TM gap above band 1 of a centred rectangular photonic crystal of round rods, with plane group c2mm

Light in the plane of an infinite crystal obeys −∇²E = (2πν)² εE, for the field perpendicular to the plane, where ν is 1 over the vacuum wavelength. The cell is spanned by perpendicular vectors of lengths 1 and 0.8, with the extra translation (1/2, 1/2). With centres in fractional coordinates, ε = 12 in discs of radius 0.04 centred at (0.15, 0.15), (0.15, 0.85), (0.35, 0.35) and (0.35, 0.65); ε = 12 in discs of radius 0.08 centred at (0.1, 1/2) and (0.4, 0); and ε = 1 elsewhere. Bound max ν₁(k) and min ν₂(k) over the Brillouin zone.

Bounds, including that on |k|, are rounded outwards (lower ones down, upper ones up). So are the percentages that bound gap/midgap, which come from the printed bounds on ν.

Wave vectors are listed in the reciprocal basis, so exp(2πi G·r) is periodic for integers G = (h, j) with h + j even, and |G|² = h² + 1.5625j². The discs fill f = 8×π×0.04²/0.8 ≈ 0.05027 and 4×π×0.08²/0.8 ≈ 0.10053 of the cell. So ε has mean 2.659 and Fourier coefficients 11 × Σ f F S, where F = 2J₁(x)/x at x = 2π|G| × radius, and S is the mean of exp(−2πi G·r) over the centres. These are the first few, with each entry calculated from unrounded values:

G | G² | x | F | S | coefficient
(1, 1) | 2.5625 | 0.40, 0.80 | 0.980, 0.921 | 0.345, −0.809 | −0.637
(2, 0) | 4 | 0.50, 1.01 | 0.969, 0.879 | −0.309, 0.309 | 0.135
(0, 2) | 6.25 | 0.63, 1.26 | 0.951, 0.815 | −0.309, 1 | 0.739
(2, 2) | 10.25 | 0.80, 1.61 | 0.921, 0.709 | 0.095, 0.309 | 0.291
(3, 1) | 10.5625 | 0.82, 1.63 | 0.919, 0.702 | −0.559, 0.309 | −0.044
(1, 3) | 15.0625 | 0.98, 1.95 | 0.886, 0.594 | −0.559, −0.809 | −0.805
(4, 0) | 16 | 1.01, 2.01 | 0.879, 0.573 | −0.809, −0.809 | −0.906

Write [g] for a function's matrix in the kept plane waves. Ritz's method, with [ε], gives upper bounds. By Cauchy–Schwarz, multiplication by a positive g is at least the operator that is [1/g]⁻¹ on those waves and 0 on the rest. Apply that to g = c − ε, with a constant c > 12. The omitted waves then decouple and see ε = c. So replacing [ε] by c − [1/g]⁻¹ gives lower bounds, so long as each omitted wave has |k + G|² ≥ cν².

For example, at k = (1/2, 1/2) keep the two waves with |k + G|² = 41/64, the next having 169/64. The better standing wave puts 0.1508 + 0.0579 of its square in the discs, so ν₁² ≤ (41/64)/(0.2087×12 + 0.7913×1), or ν₁ ≤ 0.441. For ν = 0.355, c ≈ 20.95, and the replacement's larger eigenvalue is c − 1/(0.2087×0.11173 + 0.7913×0.050125) ≈ 5.072, at most |k|²/ν² ≈ 5.083. So ν₁ ≥ 0.355 there.

Symmetry and time reversal leave 1/4 of the zone, a quadrilateral with corners Γ = (0, 0), (1, 0), (1, 9/50) and (0, 41/50). There |k| ≤ 1.025, so c = (least omitted |G| − 1.025)²/0.81², rounded down, serves up to ν = 0.81. Where a coarse search puts the edges:

waves | next G² | c | ν₁ at (1, 0) | ν₂ at (1/2, 1/2) | time
17 | 15.0625 | 12.4 | [0.324, 0.512] | [0.297, 0.551] | 4 ms
41 | 36 | 37.7 | [0.488, 0.504] | [0.519, 0.543] | 8 ms
131 | 104 | 128 | [0.5002, 0.5024] | [0.5374, 0.5400] | 31 ms
349 | 281 | 377 | [0.50172, 0.50212] | [0.53919, 0.53976] | 0.3 s

With 349 waves, the symmetry points and corners have:

k | vacuum ν² | ν₁ | ν₂
Γ | 0, 41/16 (×4) | [0.000, 0.001] | [0.758, 0.760]
(1/2, 1/2) | 0.64 (×2) | [0.418, 0.419] | [0.539, 0.540]
(1, 0) | 1 (×2) | [0.501, 0.503] | [0.589, 0.591]
(1, 9/50) | 1.05 (×3) | [0.492, 0.494] | [0.602, 0.603]

The quadratic form is convex in k. So on a triangle, the top Ritz value in the centre's lowest state is greatest at a corner, and bounds ν₁ from above. Five triangles give ν₁ ≤ 0.5743:

corners | its ν there
Γ, (1/2, 9/100), (1/2, 1/2) | 0.0516, 0.3071, 0.4758
Γ, (1/2, 1/2), (0, 41/100) | 0.0529, 0.4755, 0.3068
Γ, (1, 0), (1, 9/50) | 0.1586, 0.5617, 0.5743
(0, 41/100), (1/2, 1/2), (0, 41/50) | 0.3407, 0.4407, 0.5436
(1/2, 9/100), (1, 9/50), (1/2, 1/2) | 0.3429, 0.5491, 0.4395

For ν₂, take the lower-bound form, replace it by its tangent in k at the centre, and add a large penalty, of rank one, on its own lowest state there. The least eigenvalue is then at most ν₂², and concave in k, so it's least at a corner. Five triangles give ν₂ ≥ 0.4641:

corners | its ν there
Γ, (1/4, 1/4), (0, 41/100) | 0.7498, 0.6658, 0.6832
Γ, (1, 0), (1, 9/50) | 0.6687, 0.5275, 0.5247
Γ, (1, 9/50), (1/2, 1/2) | 0.7086, 0.4890, 0.4641
(0, 41/100), (1/2, 1/2), (0, 41/50) | 0.6745, 0.4752, 0.5700
(1/4, 1/4), (1/2, 1/2), (0, 41/100) | 0.6647, 0.4762, 0.6829

Now bisect the worst cell repeatedly, each half keeping its parent's bound if that is better.

triangles | max ν₁ ≤ | min ν₂ ≥ | gap/midgap ≥ | time
2 + 2 | 0.5927 | 0.4182 | not proved | 0.1 s
5 + 5 | 0.5743 | 0.4641 | not proved | 0.4 s
20 + 20 | 0.5137 | 0.5221 | 1.6% | 1.9 s
80 + 80 | 0.5022 | 0.5390 | 7.0% | 8.1 s
80 + 240 | 0.5022 | 0.5391 | 7.0% | 19 s

So 0.5022 < ν < 0.5391 has no TM mode. Conversely ν₁ ≥ 0.50172 at (1, 0) and ν₂ ≤ 0.53976 at (1/2, 1/2), which encloses both edges and limits the ratio to 7.4%. Before rounding, the cutoff's uncertainty in those two levels makes up nearly all of the enclosures' combined width. Those two Ritz states hold 88% and 64% of their electric energy where ε = 12.

TE modes fill this gap: band 1 runs from 0 at Γ to above 0.809 at (1, 0).

With 143 waves and other sizes:

radius | max ν₁ | min ν₂
0.025, 0.065 | [0.572, 0.577] | [0.631, 0.637]
0.035, 0.075 | [0.521, 0.525] | [0.566, 0.571]
0.045, 0.085 | [0.479, 0.482] | [0.507, 0.511]
0.055, 0.095 | [0.443, 0.446] | [0.455, 0.459]